24 bosons on Haldane's sphere at 2l = 6 with V₀ repulsion

N = 24 bosons share the 7 orbitals of one Landau level on a sphere, a finite shell with l = 3. That is the value 2l = (1/3) N − 2 of the Read–Rezayi ν = 3 state. With n_m the number of pairs of angular momentum 2l − m (m even), and Haldane's pseudopotentials V_m as coefficients,
H = n₀.
Bound the ground-state energy E.

After allowing for any numerical error, bounds are rounded outwards (lower ones down, upper ones up), and the certificate's constant down. Gaps come from the printed numbers.

The 4 numbers n_m ≥ 0 sum to 276. Spread evenly over the pair states they give 128.14, the mean energy of all 593,775 states. The occupations 0 12 0 0 0 12 0 of the L_z orbitals give E ≤ 83.23. An unrestricted condensate (50 ms) gives E ≤ 86.03. The best vector in 11,963 occupation states (0.5 s) gives E ≤ 75.49. Gaps to the best upper bound are given as shares of the 52.65 gained below that mean.

Minimizing ⟨H⟩ over mean n_m, under conditions that every state obeys, bounds E from below. The rank-k density multipole has the square G_k = 24 + 2 Σ R_k(m) n_m ≥ 0, where the 6j symbol in R_k(m) = 7(−1)^m{3 3 6−m; 3 3 k} makes it a polynomial in x = (6 − m)(7 − m)/24 − 1: R₁ = x, R₂ = (24 x² + x − 8)/15.
With G₁ alone, the minimum 37.09 has n₀ = 408/11 and n₂ ≈ 238.91, where R₁ ≈ 0.750, −0.167 and G₁ = 0. Dually, with rounded multipliers, every V_m ≥ 0.1818 + 1.0909 R₁, and Σ R_k n_m ≥ −12, so E ≥ 276·0.1818 − 12·1.0909 ≥ 37.08.
With G₁ and G₂ alone, the minimum 72.93 has n₀ ≈ 72.935, n₂ ≈ 163.64 and n₆ = 276/7, where R₂ ≈ 0.417, −0.500, 1.000 and G₁ = G₂ = 0. Dually, again with rounded multipliers, every V_m ≥ 0.3116 + 0.7013 R₁ + 0.3896 R₂, so E ≥ 276·0.3116 − 12·1.0909 ≥ 72.91.
Each row gives the bound, and the multipole that its minimum violates most, both from unrounded n_m.
conditions | E ≥ | gap | worst multipole | time
G_k, k ≤ 1 | 37.09 | 73% | G₂ = −184 | <1 ms
G_k, k ≤ 2 | 72.93 | 4.9% | all ≥ 0 | <1 ms

A rounded certificate for the full linear program subtracts
0.351 G₁ + 0.195 G₂
from H, leaving the constant −13.10400 and pair energies ≥ 0.31100. So E ≥ 276·0.31100 − 13.10400 ≥ 72.73. The best trial state's excess of 2.76 over that sits, by unrounded values, in G₂ (64%), n₄ (29%) and n₂ (6%), with the other 1% in smaller terms. The unrounded certificate, which isn't printed, proves the stronger 72.93.

In all, 72.93 ≤ E ≤ 75.49, with the lower bound from the unrounded certificate.

The mean n_m at each optimum, and the structure factor from all the unrounded n_m (uncertified):
m | x | spread evenly | linear program | best trial
0 | 0.75 | 128.14 | 72.94 | 75.49
2 | −0.17 | 88.71 | 163.64 | 155.66
4 | −0.75 | 49.29 | 0 | 8.71
6 | −1.00 | 9.86 | 39.43 | 36.14
G_k/24 for k = 1, …, 6, linear program: 0, 0, 1.00, 11.24, 1.27, 4.91.
Best trial: 0.00, 0.38, 1.32, 10.29, 1.68, 4.91.

With the same H and other fluxes:
2l | E ≥ | E ≤
4 | 108.00 | 108.01
5 | 89.80 | 93.68
6 | 72.93 | 75.49
7 | 62.13 | 67.13
The cusp E(5) + E(7) − 2E(6) lies between 0.95 and 14.95, so it is positive.